Sharing out the kinetic energy in LiHeH₄⁸⁺ as a piece of the simple cubic lattice

Nuclei 1–6, of charges 1, 3, 2, 1, 1, 1, are fixed at (0,0,1), (0,1,0), (0,1,1), (0,2,1), (1,1,1) and (2,1,1), in units of 0.6. An electron in ℝ³, at distances r₁, …, r₆ from them, has H = −½Δ − 1/r₁ − 3/r₂ − 2/r₃ − 1/r₄ − 1/r₅ − 1/r₆ in atomic units. How well do fragments of fewer than 6 nuclei bound its ground energy E from below?

Bounds are rounded outwards (lower ones down, upper ones up). Gaps, and the percentages of them closed, come from the printed bounds.

The point group Cs makes the sites within {1,4} equivalent. The distances are
site | to 1 | to 2 | to 3 | to 4 | to 5 | to 6
1 | 0 | 0.849 | 0.6 | 1.2 | 0.849 | 1.34
2 | 0.849 | 0 | 0.6 | 0.849 | 0.849 | 1.34
3 | 0.6 | 0.6 | 0 | 0.6 | 0.6 | 1.2
5 | 0.849 | 0.849 | 0.6 | 0.849 | 0 | 0.6
6 | 1.34 | 1.34 | 1.2 | 1.34 | 0.6 | 0

If H is an average of Hamiltonians with charges on fewer sites, E is at least the average of their ground energies, since H's ground state is a trial state for each of these fragments. If each fragment's weight is shared among its images under Cs, it's enough to match the total charges 2 on {1,4}, 3 on {2}, 2 on {3}, 1 on {5} and 1 on {6}. Single atoms do best with charge 9 each and the weights 2/9, 1/3, 2/9, 1/9 and 1/9, which gives E ≥ −40.5. For more sites, a search with linear programs picks weights, and charges in steps of 0.5. Beyond pairs it skips some sets of sites, favouring the most spread out. Pairs are certified in spheroidal coordinates, larger fragments by Birman–Schwinger.

With nearest-neighbour pairs:
−½Δ − 6/r₁ − 2/r₃ (sites 0.6 apart) ≥ −21.39, weight 1/6
−½Δ − 6/r₁ − 2.5/r₃ ≥ −22.27, weight 1/6
−½Δ − 6/r₂ − 2.5/r₃ (sites 0.6 apart) ≥ −22.27, weight 1/2
−½Δ − 6/r₅ − 6/r₆ (sites 0.6 apart) ≥ −30.08, weight 1/6
The charges add up: (1/6)(6) + (1/6)(6) = 2 on {1,4}; (1/2)(6) = 3 on {2}; (1/6)(2) + (1/6)(2.5) + (1/2)(2.5) = 2 on {3}; (1/6)(6) = 1 on {5}; (1/6)(6) = 1 on {6}. So E ≥ −(1/6)(21.39) − (1/6)(22.27) − (1/2)(22.27) − (1/6)(30.08) ≥ −23.43.

With all pairs:
−½Δ − 4.5/r₁ − 4.5/r₂ (sites 0.849 apart) ≥ −16.47, weight 2/9
−½Δ − 4.5/r₁ − 4.5/r₄ (sites 1.2 apart) ≥ −14.25, weight 1/9
−½Δ − 4.5/r₂ − 4.5/r₃ (sites 0.6 apart) ≥ −19.41, weight 2/9
−½Δ − 4.5/r₂ − 4.5/r₅ (sites 0.849 apart) ≥ −16.47, weight 2/9
−½Δ − 4.5/r₃ − 4.5/r₆ (sites 1.2 apart) ≥ −14.25, weight 2/9
The charges add up: (2/9)(4.5) + (1/9)(9) = 2 on {1,4}; (2/9)(4.5) + (2/9)(4.5) + (2/9)(4.5) = 3 on {2}; (2/9)(4.5) + (2/9)(4.5) = 2 on {3}; (2/9)(4.5) = 1 on {5}; (2/9)(4.5) = 1 on {6}. So E ≥ −(2/9)(16.47) − (1/9)(14.25) − (2/9)(19.41) − (2/9)(16.47) − (2/9)(14.25) ≥ −16.39.

With triples:
−½Δ − 4/r₁ − 3.5/r₂ − 4/r₄ (sites 0.849, 1.2, 0.849 apart) ≥ −17.14, weight 5/44
−½Δ − 3/r₁ − 3.5/r₂ − 3.5/r₅ (sites 0.849, 0.849, 0.849 apart) ≥ −15.40, weight 2/7
−½Δ − 3/r₁ − 3/r₃ − 3/r₄ (sites 0.6, 1.2, 0.6 apart) ≥ −14.60, weight 3/77
−½Δ − 2.5/r₂ − 3/r₃ − 1.5/r₆ (sites 0.6, 1.34, 1.2 apart) ≥ −10.39, weight 51/308
−½Δ − 3/r₂ − 3.5/r₃ − 1.5/r₆ ≥ −13.10, weight 25/308
−½Δ − 3/r₂ − 3.5/r₃ − 2/r₆ ≥ −13.52, weight 97/308
The charges add up: (5/44)(8) + (2/7)(3) + (3/77)(6) = 2 on {1,4}; (5/44)(3.5) + (2/7)(3.5) + (51/308)(2.5) + (25/308)(3) + (97/308)(3) = 3 on {2}; (3/77)(3) + (51/308)(3) + (25/308)(3.5) + (97/308)(3.5) = 2 on {3}; (2/7)(3.5) = 1 on {5}; (51/308)(1.5) + (25/308)(1.5) + (97/308)(2) = 1 on {6}. So E ≥ −(5/44)(17.14) − (2/7)(15.40) − (3/77)(14.60) − (51/308)(10.39) − (25/308)(13.10) − (97/308)(13.52) ≥ −13.96.

With quadruples:
−½Δ − 0.5/r₁ − 3/r₂ − 3/r₃ − 1.5/r₆ (sites 0.849, 0.6, 1.34, 0.6, 1.34, 1.2 apart) ≥ −12.37, weight 1/3
−½Δ − 2.5/r₁ − 3.5/r₂ − 2.5/r₄ − 3/r₅ (sites 0.849, 1.2, 0.849, 0.849, 0.849, 0.849 apart) ≥ −16.75, weight 1/6
−½Δ − 3/r₁ − 3.5/r₂ − 3/r₄ − 3/r₅ ≥ −18.21, weight 1/6
−½Δ − 2.5/r₂ − 3/r₃ − 1.5/r₆ (sites 0.6, 1.34, 1.2 apart) ≥ −10.39, weight 1/3
The charges add up: (1/3)(0.5) + (1/6)(5) + (1/6)(6) = 2 on {1,4}; (1/3)(3) + (1/6)(3.5) + (1/6)(3.5) + (1/3)(2.5) = 3 on {2}; (1/3)(3) + (1/3)(3) = 2 on {3}; (1/6)(3) + (1/6)(3) = 1 on {5}; (1/3)(1.5) + (1/3)(1.5) = 1 on {6}. So E ≥ −(1/3)(12.37) − (1/6)(16.75) − (1/6)(18.21) − (1/3)(10.39) ≥ −13.42.

All 6 nuclei together, with 10 Sturmian shells each, give −13.031 ≤ E ≤ −12.992 in 2.3 s. Gaps are measured from −12.992.
fragments | site sets tried | lower | gap/(−E) | previous gap closed | added time
atoms | 5 | −40.5 | 212% | – | –
nearest-neighbour pairs | 4 | −23.43 | 80% | 62% | 0.4 s
all pairs | 11 | −16.39 | 26% | 67% | 0.3 s
triples | 9 | −13.96 | 7.5% | 72% | 13 s
quadruples | 7 | −13.42 | 3.3% | 56% | 42 s

By weight, the chosen pairs are 0.911 apart, against 0.911 over all 15 pairs. Searching again without one pair and its equivalents takes −16.39 to −17.32 for {2,3}, −16.90 for {2,5}, −16.66 for {3,6}, −16.63 for {1,4} and −16.41 for {1,2}. The pair bound lets each fragment choose its own state, with these uncertified moments:
state | ⟨−½Δ⟩ | ⟨1/r⟩ at 1,4 | ⟨1/r⟩ at 2 | ⟨1/r⟩ at 3 | ⟨1/r⟩ at 5 | ⟨1/r⟩ at 6
{1,2}, charges 4.5, 4.5 | 8.93 | 2.82 | 2.82 | – | – | –
{1,4}, charges 4.5, 4.5 | 9.07 | 2.59 | – | – | – | –
{2,3}, charges 4.5, 4.5 | 10.1 | – | 3.28 | 3.28 | – | –
{2,5}, charges 4.5, 4.5 | 8.93 | – | 2.82 | – | 2.82 | –
{3,6}, charges 4.5, 4.5 | 9.07 | – | – | 2.59 | – | 2.59
all 6 | 5.0 | 1.43 | 2.66 | 2.40 | 1.54 | 0.843
On average they pay 9.24 of kinetic energy for 25.6 of attraction, where the real state pays 5.0 for 18.0.